Temple and Schur bounds for Fe₂Mn₂ as a triangle with a dangling site

Sites 1, 2 are Fe³⁺ (s = 5/2); sites 3, 4 are Mn³⁺ (s = 2). H = Σ J Sᵢ·Sⱼ over 4 bonds (model values, cm⁻¹):
J = 18 on 1–2
J = 10 on 1–3, 3–4
J = 8 on 2–3
Bound E(S), the lowest energy of total spin S, and find the ground state's spin.

Bounds are rounded outwards (lower ones down, upper ones up), and the squared elements w and the terms of Schur's sum are rounded up. Errors and differences come from the printed numbers.

With S(…) summing spins, H is H₀ = 18 S₁·S₂ + 10 S(1,2,4)·S₃ plus V = −2 S₂·S₃. If S(1,2) and S(1,2,4) have spins a and b, H₀ has Kambe's levels ε = 9 a(a+1) − 5 b(b+1) + 5 S(S+1) − 187.5. Also −2 S₂·S₃ ≥ −2×(5/2)×2 = −10.

By Weyl, a sector's nth level is at least its nth ε − 10; ρ is this bound for n = 2. Its first Kambe state has ⟨H⟩ = η ≥ E, where each bond of V adds J × projection factors × the dot product of the groups it joins. V's squared elements w to other states follow from 6j symbols, and only nonzero ones are listed. Temple gives E ≥ η − Σw/(ρ − η) if η < ρ. The Schur complement gives E ≥ L if L < ρ and Σ w/(ε − 10 − L) ≤ η − L.

S = 0, 5 multiplets: (a, b) = (0, 2) at ε = −217.5, (1, 2) at −199.5, (2, 2) at −163.5, (3, 2) at −109.5, …
  η = −217.5 + 0 = −217.5, and ρ = −209.5.
  To (1, 2) at −199.5: w = 2²×35/2 = 70
  Temple: E ≥ −217.5 − 70/8 ≥ −226.25.
  Schur: L = −222.78 works, as 70/13.28 ≤ 5.272 ≤ 5.28.

S = 1, 13 multiplets: (a, b) = (1, 3) at ε = −219.5, (0, 2) at −207.5, (1, 2) at −189.5, (2, 3) at −183.5, …
  η = −219.5 − 2×(1/6)×(−8) = −1301/6, between −216.834 and −216.833, and ρ = −217.5.
  To (0, 2) at −207.5: w = 2²×49/18 < 10.89
  To (1, 2) at −189.5: w = 2²×7/45 < 0.6223
  To (2, 3) at −183.5: w = 2²×256/45 < 22.76
  To (2, 2) at −153.5: w = 2²×32/225 < 0.5689
  Temple fails, as η ≥ ρ.
  Schur: L = −220.91 works, as 10.89/3.41 + 0.6223/21.41 + 22.76/27.41 + 0.5689/57.41 ≤ 3.194 + 0.03 + 0.831 + 0.01 = 4.065 ≤ 4.076.

Diagonalization certifies −220.7546 ≤ E(0) ≤ −220.7545. Errors from that upper end, relative to η − E ≈ −217.5 + 220.7545 = 3.2545, with Schur and Ritz keeping the lowest Kambe states exactly:
  Weyl: ≥ −227.5 (207%)
  Temple: ≥ −226.25 (169%)
  1 state: ≥ −222.78 (62%), ≤ −217.5 (100%)
  2 states: ≥ −220.782 (0.84%), ≤ −220.658 (3.0%)
  3 states: ≥ −220.7547 (<0.01%), ≤ −220.7541 (0.012%)
Second-order perturbation theory, −217.5 − 70/18 ≈ −221.39, is too low by 20% of η − E.

For other spins Weyl gives E(2) ≥ −213.5 from (2, 4), E(3) ≥ −183.5 from (2, 4), E(4) ≥ −143.5 from (2, 4), and no less for the rest. That leaves S = 0 and 1 open. With every sector diagonalized, E(0) ≤ −220.7545 and any other spin has E ≥ −218.797, so 0 is lowest, by at least 1.9575 cm⁻¹.